9 repelling beads joined by 12 springs

Classical beads a to i move in three dimensions. Each of the springs ab, bc, bg, bi, cd, cg, de, df, ef, eh, ei, fg has the energy r²/2, and each of the 36 pairs of beads adds 1/r, r being their distance. Springs can cross. Enclose the lowest energy E₀.

Bounds are rounded outwards (lower ones down, upper ones up), the best c down, and energies in other dimensions up. Gaps come from the printed bounds.

For any w > 0, 1/r ≥ m(w) − wr²/2 with m = (3/2)w^(1/3), and equality at w = 1/r³. Giving each pair a weight w leaves Σ m(w) plus a quadratic form in the positions, with the matrix Ω = L − L(w), where L is the springs' graph Laplacian and L(w) that of the weights. So Ω ⪰ 0 proves E₀ ≥ Σ m(w).

Equal weights. The degrees are 1, 4, 3, 3, 4, 3, 3, 1, 2, and det(λ − L) = λ(λ − 1)(λ − 3)(λ − 5)(λ² − 7λ + 9)(λ³ − 8λ² + 16λ − 7). Its lowest nonzero root, 0.6086, must cover the eigenvalue 9w of L(w), so w = 0.06762 (rounded down) and E₀ ≥ 21.99.

Paths. There are 12, 17, 6, 1 pairs at graph distances D = 1, 2, 3, 4. Try w = c/D³. By Cauchy–Schwarz a pair's r² is at most D times the sum of r² along a shortest path, so it loads each spring there by c/D², shared equally among such paths. The loads, divided by c, are
bi ei: 1 + 4/4 + 2/9 + 1/16 = 2.2847
ab eh: 1 + 3/4 + 3/9 + 1/16 = 2.1458
cd fg: 1 + 3/4 + 2/9 = 1.9722
bc bg de ef: 1 + 3/4 + 1/9 = 1.8611
cg df: 1 + 1/4 = 1.25
Loads up to 1 keep Ω ⪰ 0, so c ≈ 0.4377. The unrounded c gives m ≈ 1.1389, 0.5694, 0.3796, 0.2847 and E₀ ≥ 25.90. Testing Ω directly allows c = 0.534, for 27.68.

Free weights. E is convex in the Gram matrix of the beads, so its minimum in 8 dimensions is easy to find, and its unrounded distances give the best w, here rounded down.
pairs | D | r | w | m
ab eh | 1 | 1.324 | 0.431 | 1.1331
bc bg de ef | 1 | 1.248 | 0.514 | 1.2016
bi ei | 1 | 1.420 | 0.349 | 1.0561
cd fg | 1 | 1.322 | 0.432 | 1.1339
cg df | 1 | 1.048 | 0.868 | 1.4309
ac ag dh fh | 2 | 2.375 | 0.0746 | 0.6314
ai hi | 2 | 2.435 | 0.0693 | 0.6161
bd bf ce eg | 2 | 2.175 | 0.0971 | 0.6894
be | 2 | 2.401 | 0.0722 | 0.6246
cf dg | 2 | 1.687 | 0.208 | 0.8887
ci di fi gi | 2 | 1.946 | 0.135 | 0.7695
ad af ch gh | 3 | 3.471 | 0.0239 | 0.4321
ae bh | 3 | 3.658 | 0.0204 | 0.4099
ah | 4 | 4.844 | 0.00879 | 0.3096
Ω has the diagonal 0.274, 1.905, 0.647, 0.647, 1.905, 0.647, 0.647, 0.274, 0.623, and exact elimination finds only the positive pivots 0.274, 0.721, 0.475, 0.07, 0.122, 0.260, 0.003, 0.002. So E₀ ≥ 29.167. Weights of 14 digits (<0.01 s) give 29.181922, and with the best of 150 descents in 3D,
29.181922 ≤ E₀ ≤ 29.181923.

Relative to the upper bound, the gap is 25% with equal weights, 11% with paths, 5.1% with the best c and under 0.0001% with free weights. The relaxed optimum spans 3 dimensions (numerically), with Σx² = 16.4, 4.52, 1.10 along its principal axes. The best energies found in 1D (34.3624) and in 2D (29.9033) obey the same bound.